Quantum Max Cut on a graph with 10 vertices and 15 edges

On 10 qubits, hᵢⱼ = (1 − SWAPᵢⱼ)/2 projects on a singlet. Bound the top eigenvalue λ of Σ hᵢⱼ over the 15 edges 1–2, 1–4, 2–3, 2–6, 3–4, 3–10, 4–5, 5–6, 5–9, 5–10, 6–7, 7–8, 7–9, 8–9, 9–10.

Bounds are rounded outwards (lower ones down, upper ones up). Percentages come from the printed bounds, and the share of λ that the matching achieves is rounded down.

Any state's score bounds λ from below. A maximum cut, {1,3,5,6,8,9} | {2,4,7,10}, misses 5–6, 5–9, 8–9, and scores 12/2 as a product state. Singlets on the matching 1–4, 2–6, 3–10, 5–9, 7–8 leave 1/4 on the other edges, and score 5 + 10/4 = 7.5.

From above, a star of d edges has Σh ≤ (d+1)/2, so the positive parts of 2⟨h⟩ − 1 form a fractional matching. Its dual, yᵢ + yⱼ ≥ 1 with y = 1/2 on every vertex, gives λ ≤ (15 + 5)/2 = 10.

Squares of Hermitian operators are nonnegative, and expand by h² = h and {hᵢⱼ, hᵢₖ} = (hᵢⱼ + hᵢₖ − hⱼₖ)/2.
  (4 − 3h₁,₂ − 2h₁,₄)² = 16 − 12h₁,₂ − 9h₁,₄ − 3h₂,₄, weight 33
  (5 − 3h₁,₂ − 2(h₂,₃ + h₂,₆))² = 25 − 15h₁,₂ − 11(h₂,₃ + h₂,₆) − 3(h₁,₃ + h₁,₆) − 2h₃,₆, weight 34
  (9 − 4h₂,₃ − 3h₃,₄ − 6h₃,₁₀)² = 81 − 38h₂,₃ − 30h₃,₄ − 51h₃,₁₀ − 6h₂,₄ − 12h₂,₁₀ − 9h₄,₁₀, weight 14
  (8 − 4h₁,₄ − 3h₃,₄ − 5h₄,₅)² = 64 − 32h₁,₄ − 25.5h₃,₄ − 37.5h₄,₅ − 6h₁,₃ − 10h₁,₅ − 7.5h₃,₅, weight 19
  (7 − 4h₄,₅ − 3(h₅,₆ + h₅,₉) − h₅,₁₀)² = 49 − 26h₄,₅ − 21(h₅,₆ + h₅,₉) − 8h₅,₁₀ − 6(h₄,₆ + h₄,₉) − 2h₄,₁₀ − 4.5h₆,₉ − 1.5(h₆,₁₀ + h₉,₁₀), weight 7
  (6 − 2h₂,₆ − 3h₅,₆ − 4h₆,₇)² = 36 − 13h₂,₆ − 18h₅,₆ − 22h₆,₇ − 3h₂,₅ − 4h₂,₇ − 6h₅,₇, weight 41
  (6 − 4h₃,₁₀ − 2h₅,₁₀ − 3h₉,₁₀)² = 36 − 22h₃,₁₀ − 13h₅,₁₀ − 18h₉,₁₀ − 4h₃,₅ − 6h₃,₉ − 3h₅,₉, weight 9
  (3 − 2(h₅,₉ + h₅,₁₀ + h₉,₁₀))² = 9 − 6(h₅,₉ + h₅,₁₀ + h₉,₁₀), weight 122
  (3 − 2(h₇,₈ + h₇,₉ + h₈,₉))² = 9 − 6(h₇,₈ + h₇,₉ + h₈,₉), weight 151
The weighted sum is ≥ 0, with constant 33×16 + 34×25 + 14×81 + 19×64 + 7×49 + 41×36 + 9×36 + 122×9 + 151×9 = 8328. Dropping non-edges, each coefficient of −h should reach 906:
  1–2: 33×12 + 34×15 = 906
  1–4: 33×9 + 19×32 = 905, short by 1
  2–3: 34×11 + 14×38 = 906
  2–6: 34×11 + 41×13 = 907
  3–4: 14×30 + 19×25.5 = 904.5, short by 1.5
  3–10: 14×51 + 9×22 = 912
  4–5: 19×37.5 + 7×26 = 894.5, short by 11.5
  5–6: 7×21 + 41×18 = 885, short by 21
  5–9: 7×21 + 9×3 + 122×6 = 906
  5–10: 7×8 + 9×13 + 122×6 = 905, short by 1
  6–7: 41×22 = 902, short by 4
  7–8: 151×6 = 906
  7–9: 151×6 = 906
  8–9: 151×6 = 906
  9–10: 7×1.5 + 9×18 + 122×6 = 904.5, short by 1.5
Since h ≤ 1, λ ≤ (8328 + 41.5)/906 < 9.2379.

Diagonalization certifies 8.54700 ≤ λ ≤ 8.54701. Measured from the lower end, the stars are 17% off and these squares 8.1%. At level k of a hierarchy, a semidefinite program finds the best sum of squares of degree-k polynomials in Paulis or swaps:
  Pauli level 1 (45 moments): λ ≤ 11.8005, 38% off
  swap level 1 (675 moments, 0.2 s): λ ≤ 8.7599, 2.5% off
  Pauli level 2 (675 moments, 0.3 s): λ ≤ 8.6069, 0.70% off
  swap level 1 plus products of two edges (2360 moments, 7 s): λ ≤ 8.54701, <0.001% off

Uncertified ⟨h⟩ at swap level 1 (in brackets, the top eigenstate): 0.75 (0.82) on 1–2, 0.65 (0.60) on 1–4, 0.62 (0.62) on 2–3, 0.49 (0.37) on 2–6, 0.61 (0.66) on 3–4, 0.69 (0.63) on 3–10, 0.65 (0.65) on 4–5, 0.53 (0.42) on 5–6, 0.43 (0.25) on 5–9, 0.56 (0.75) on 5–10, 0.81 (0.93) on 6–7, 0.43 (0.28) on 7–8, 0.34 (0.24) on 7–9, 0.73 (0.97) on 8–9, 0.49 (0.36) on 9–10. The relaxation puts 12.099 on the 36 pairs within {1…7,9,10}, where a total spin ≥ 1/2 allows (9 − 1)(9 + 3)/8 = 12. That constraint alone gives 8.7543, closing 3% of the gap.

Total spin 5 scores 0. For each lower total spin S, the top eigenvalue, and its bound from swap level 1 with ⟨hS²⟩ = S(S+1)⟨h⟩ imposed:
  S = 4, irrep [9,1], dimension 10 − 1 = 9: 2.925; bound 2.947
  S = 3, irrep [8,2], dimension 45 − 10 = 35: 5.292; bound 5.505
  S = 2, irrep [7,3], dimension 120 − 45 = 75: 7.014; bound 7.361
  S = 1, irrep [6,4], dimension 210 − 120 = 90: 8.176; bound 8.473
  S = 0, irrep [5,5], dimension 252 − 210 = 42: 8.547; bound 8.705
Only S = 0 has a bound reaching λ.

By the printed squares alone, the matching achieves 7.5/9.2379 ≥ 81.1% of λ.